Delsarte–Yudin bounds for 26 pure states on ℂP² with the long-range repulsion −√r

N = 26 pure states of a system with 3 levels act as classical particles. Unit vectors x and y have the distance r = √(1 − |⟨x,y⟩|²). The energy E sums −√r over all 325 pairs, and E₀ is its minimum.

Bounds are rounded outwards (lower ones down, upper ones up). Gaps come from the printed bounds.

With t = |⟨x,y⟩|², a pair has f(t) = −(1 − t)^(1/4). The zonal polynomials of ℂP² are P₁ = (3t − 1)/2, P₂ = (10t² − 8t + 1)/3, P₃ = (35t³ − 45t² + 15t − 1)/4, P₄ = (126t⁴ − 224t³ + 126t² − 24t + 1)/5, … By the addition theorem, each structure factor S_k = 1 + (1/13) Σ_pairs P_k(t) is a sum of squares. For h = Σ c_k P_k,
E = 338 c₀ − 13 h(1) + Σ_pairs (f − h) + 13 Σ_(k≥1) c_k S_k,
so E₀ ≥ 338 c₀ − 13 h(1) if h ≤ f and c₁, c₂, … ≥ 0.

Where should h touch f? The uniform moments are ⟨t^j⟩ = 1/3, 1/6, 1/10, 1/15, … If S₁ to S_m vanished, a particle's 25 partners would have Σ t^j = 26⟨t^j⟩ − 1 = 23/3, 10/3, 8/5, 11/15, … up to j = m. Rule m, the Gauss or Radau quadrature for these sums, puts w partners at each root t of a polynomial. As f's derivatives are nonnegative, its Hermite interpolant there is an h ≤ f. Each has c_k ≥ 0, and proves E₀ ≥ 13 Σ w f. The last column is the rule's own 1 + Σ w P_(m+1)(t), which no real configuration can make negative. All entries are calculated from the unrounded t and w.
m | polynomial | t (w) | f(t) | lower bound | S_(m+1)
1 | 75t − 23 | 0.307 (25) | −0.9125 | −296.57 | −3.3
2 | t(23t − 10) | 0 (7.37), 10/23 (17.63) | −1.000, −0.8671 | −294.528 | −1.3
3 | 85t² − 50t + 4 | 0.096 (11.71), 0.493 (13.29) | −0.9752, −0.8439 | −294.2647 | 1.3
At m = 4, the rule has a root outside (0, 1). Rule 3 has S₅ = 2.5, S₆ = −0.27, S₇ = 0.88, S₈ = 1.5, S₉ = 0.99.

For an explicit h of degree 3, round the nodes to 0.1, 0.1, 0.5, 0.5 (doubled where h is tangent). Calculated unrounded and shown to 6 decimals, f's divided differences are
order 0: −0.974004, −0.974004, −0.840896, −0.840896
order 1: 0.270557, 0.332768, 0.420448
order 2: 0.155529, 0.2192
order 3: 0.159176
h = −0.974004 + 0.270557(t − 0.1) + 0.155529(t − 0.1)² + 0.159176(t − 0.1)²(t − 0.5)
= −1.0003 + 0.25696t + 0.044106t² + 0.159176t³
= −0.891378 + 0.2585 P₁ + 0.074628 P₂ + 0.018192 P₃.
Here f − h = (t − 0.1)²(t − 0.5)² f⁽⁴⁾(ξ)/24 ≥ 0, h(1) = −0.540058 and E₀ ≥ −294.266.

Rule 3 violates S₆ ≥ 0. Linear programs go further, with h ≤ f proved in interval arithmetic.
degree | k > 3 held at S_k ≈ 0 | nearest shells t (w) with w ≥ 0.01, uncertified | lower bound | next S_k ≤ −0.002 (k ≤ 16) | seconds
6 | 6 | 0 (0.8), 0.107 (11.1), 0.495 (13.1) | −294.2617 | – | 0.07

The best of 1000 numerical descents has, numerically, 4 kinds of site (10 + 10 + 5 + 1), with t from 0.0001 to 0.605. Its verified energy gives −294.2617 ≤ E₀ ≤ −294.2281. Random positions average −288.889, so the correlation energy (the amount that the upper bound saves) is 5.339. Relative to the correlation energy, the gap is 44% at degree 1, 5.6% at 2, 0.69% at 3 and 0.63% at 6.

Of the remaining gap of 0.0336, Σ (f − h) supplies 76.0% (all shares are uncertified, and from unrounded values). Here the trial's pairs are assigned to the relaxed optimum's nearest shell in t:
r | partners, relaxed | partners, trial | share of gap
0.711 | 13.1 | 13.46 | 64.4%
0.945 | 11.1 | 8.08 | 10.0%
1.000 | 0.80 | 3.46 | 1.6%
The S_k supply 24.0%. Forbidding P_k at degree 6 adds the last column to the relative gap. A 0 means zero within the solvers' tolerance.
k | c_k | relaxed S_k | trial S_k | share of gap | loss
1 | 0.258 | 0 | 1.4×10⁻⁸ | under 0.1% | 462%
2 | 0.0735 | 0 | 0.00065 | 1.8% | 38%
3 | 0.0172 | 0 | 0.0066 | 4.4% | 4.7%
4 | 0 | 1.3 | 1.7 | 0% | 0
5 | 0 | 2.3 | 1.6 | 0% | 0
6 | 0.000915 | 0 | 0.50 | 17.8% | 0.057%

No slack term can exceed the gap, so a ground state has every r ≥ 0.37 (by interval bounds on the last f − h; the trial's least is 0.629) and S₁ ≤ 0.0336/(13c₁) ≤ 0.011.